Temple and Schur bounds for Ni₄Cr₂ as an offset stack of two triangles

Sites 1, 3, 4, 6 are Ni²⁺ (s = 1); sites 2, 5 are Cr³⁺ (s = 3/2). H = Σ J Sᵢ·Sⱼ over 9 bonds (model values, cm⁻¹):
J = 16 on 1–2, 2–3, 4–5, 5–6
J = 10 on 3–4
J = −4 on 1–3, 2–4, 3–5, 4–6
Bound E(S), the lowest energy of total spin S, and find the ground state's spin.

Bounds are rounded outwards (lower ones down, upper ones up), and the squared elements w and the terms of Schur's sum are rounded up. Errors and differences come from the printed numbers.

With S(…) summing spins, H is H₀ = −4 S₁·S₃ + 16 S(1,3)·S₂ − 4 S₄·S₆ + 16 S(4,6)·S₅ plus V = −4 S₂·S₄ + 10 S₃·S₄ − 4 S₃·S₅. If S(1,3), S(1,2,3), S(4,6) and S(4,5,6) have spins a, b, c and d, H₀ has Kambe's levels ε = −10 a(a+1) + 8 b(b+1) − 10 c(c+1) + 8 d(d+1) − 44. Piece by piece,
  −4 S₂·S₄ ≥ −4×(3/2)×1 = −6
  10 S₃·S₄ ≥ −10×1×(1 + 1) = −20
  −4 S₃·S₅ ≥ −4×1×(3/2) = −6
So V ≥ −6 − 20 − 6 = −32.

By Weyl, a sector's nth level is at least its nth ε − 32; ρ is this bound for n = 2. Its first Kambe state has ⟨H⟩ = η ≥ E, where each bond of V adds J × projection factors × the dot product of the groups it joins. V's squared elements w to other states follow from 6j symbols, and only nonzero ones are listed. Temple gives E ≥ η − Σw/(ρ − η) if η < ρ. The Schur complement gives E ≥ L if L < ρ and Σ w/(ε − 32 − L) ≤ η − L.

S = 0, 18 multiplets: (a, b, c, d) = (2, 1/2, 2, 1/2) at ε = −152, (1, 1/2, 2, 1/2) at −112, (2, 1/2, 1, 1/2) at −112, (2, 3/2, 2, 3/2) at −104, …
  η = −152 − 4×(−1)×(−3/4) + 10×(−3/4) − 4×(−1)×(−3/4) = −165.5, and ρ = −144.
  To (1, 1/2, 2, 1/2) at −112: w = (10 + 4)²×5/16 = 61.25
  To (2, 1/2, 1, 1/2) at −112: w = (−4 − 10)²×5/16 = 61.25
  To (2, 3/2, 2, 3/2) at −104: w = (−2×4 − 10 − 2×4)²×9/32 < 190.13
  To (1, 1/2, 1, 1/2) at −72: w = 10²×25/144 < 17.362
  To (1, 3/2, 2, 3/2) at −64: w = (10 + 2×4)²×1/32 = 10.125
  To (2, 3/2, 1, 3/2) at −64: w = (−2×4 − 10)²×1/32 = 10.125
  To (1, 3/2, 1, 3/2) at −24: w = 10²×1/288 < 0.34723
  Temple: E ≥ −165.5 − 350.58923/21.5 ≥ −181.81.
  Schur: L = −174.87 works, as 61.25/30.87 + 61.25/30.87 + 190.13/38.87 + 17.362/70.87 + 10.125/78.87 + 10.125/78.87 + 0.34723/118.87 ≤ 1.9842 + 1.9842 + 4.8915 + 0.245 + 0.1284 + 0.1284 + 0.003 = 9.3647 ≤ 9.37.

S = 1, 46 multiplets: (a, b, c, d) = (2, 1/2, 2, 1/2) at ε = −152, (2, 1/2, 2, 3/2) at −128, (2, 3/2, 2, 1/2) at −128, (1, 1/2, 2, 1/2) at −112, …
  η = −152 − 4×(−1)×(1/4) + 10×(1/4) − 4×(−1)×(1/4) = −147.5, and ρ = −160.
  To (2, 1/2, 2, 3/2) at −128: w = (−4 − 10 − 2×4)²×1/4 = 121
  To (2, 3/2, 2, 1/2) at −128: w = (−2×4 − 10 − 4)²×1/4 = 121
  To (1, 1/2, 2, 1/2) at −112: w = (10 + 4)²×5/144 < 6.8056
  To (2, 1/2, 1, 1/2) at −112: w = (−4 − 10)²×5/144 < 6.8056
  To (2, 3/2, 2, 3/2) at −104: w = (−2×4 − 10 − 2×4)²×5/32 < 105.63
  To (1, 1/2, 2, 3/2) at −88: w = (10 + 2×4)²×5/36 = 45
  To (2, 1/2, 1, 3/2) at −88: w = (−4 − 10)²×1/36 < 5.4445
  To (1, 3/2, 2, 1/2) at −88: w = (10 + 4)²×1/36 < 5.4445
  To (2, 3/2, 1, 1/2) at −88: w = (−2×4 − 10)²×5/36 = 45
  To (1, 1/2, 1, 1/2) at −72: w = 10²×25/1296 < 1.9291
  To (1, 3/2, 2, 3/2) at −64: w = (10 + 2×4)²×5/288 = 5.625
  To (2, 3/2, 1, 3/2) at −64: w = (−2×4 − 10)²×5/288 = 5.625
  To (1, 1/2, 1, 3/2) at −48: w = 10²×5/324 < 1.5433
  To (1, 3/2, 1, 1/2) at −48: w = 10²×5/324 < 1.5433
  To (1, 3/2, 1, 3/2) at −24: w = 10²×5/2592 < 0.19291
  Temple fails, as η ≥ ρ.
  Schur: L = −172.45 works, as 121/12.45 + 121/12.45 + 6.8056/28.45 + 6.8056/28.45 + 105.63/36.45 + 45/52.45 + 5.4445/52.45 + 5.4445/52.45 + 45/52.45 + 1.9291/68.45 + 5.625/76.45 + 5.625/76.45 + 1.5433/92.45 + 1.5433/92.45 + 0.19291/116.45 ≤ 9.7189 + 9.7189 + 0.2393 + 0.2393 + 2.898 + 0.858 + 0.1039 + 0.1039 + 0.858 + 0.0282 + 0.0736 + 0.0736 + 0.0167 + 0.0167 + 0.0017 = 24.9487 ≤ 24.95.

S = 2, 56 multiplets: (a, b, c, d) = (2, 1/2, 2, 3/2) at ε = −128, (2, 3/2, 2, 1/2) at −128, (2, 3/2, 2, 3/2) at −104, (1, 1/2, 2, 3/2) at −88, …
  η = −128 − 4×(−1)×(2/5)×(3/4) + 10×(2/5)×(3/4) − 4×(1/5)×(3/4) = −124.4. The lowest ε is degenerate, so Weyl's E ≥ −160 stands.

Diagonalization certifies −170.4023 ≤ E(0) ≤ −170.4022. Errors from that upper end, relative to η − E ≈ −165.5 + 170.4022 = 4.9022, with Schur and Ritz keeping the lowest Kambe states exactly:
  Weyl: ≥ −184 (277%)
  Temple: ≥ −181.81 (233%)
  1 state: ≥ −174.87 (91%), ≤ −165.5 (100%)
  3 states: ≥ −172.19 (36%), ≤ −167.54 (58%)
  5 states: ≥ −170.60 (4.0%), ≤ −169.97 (8.8%)
  9 states: ≥ −170.414 (0.24%), ≤ −170.358 (0.90%)
  16 states: ≥ −170.4023 (<0.01%), ≤ −170.4021 (<0.01%)
Second-order perturbation theory, −165.5 − 61.25/40 − 61.25/40 − 190.13/48 − 17.362/80 − 10.125/88 − 10.125/88 − 0.34723/128 ≈ −172.97, is too low by 52% of η − E.

For other spins Weyl gives E(3) ≥ −136 from (2, 3/2, 2, 3/2), E(4) ≥ −96 from (2, 3/2, 2, 5/2), E(5) ≥ −56 from (2, 5/2, 2, 5/2), and no less for the rest. That leaves S = 0 and 1 open. With every sector diagonalized, E(0) ≤ −170.4022 and any other spin has E ≥ −161.339, so 0 is lowest, by at least 9.0632 cm⁻¹.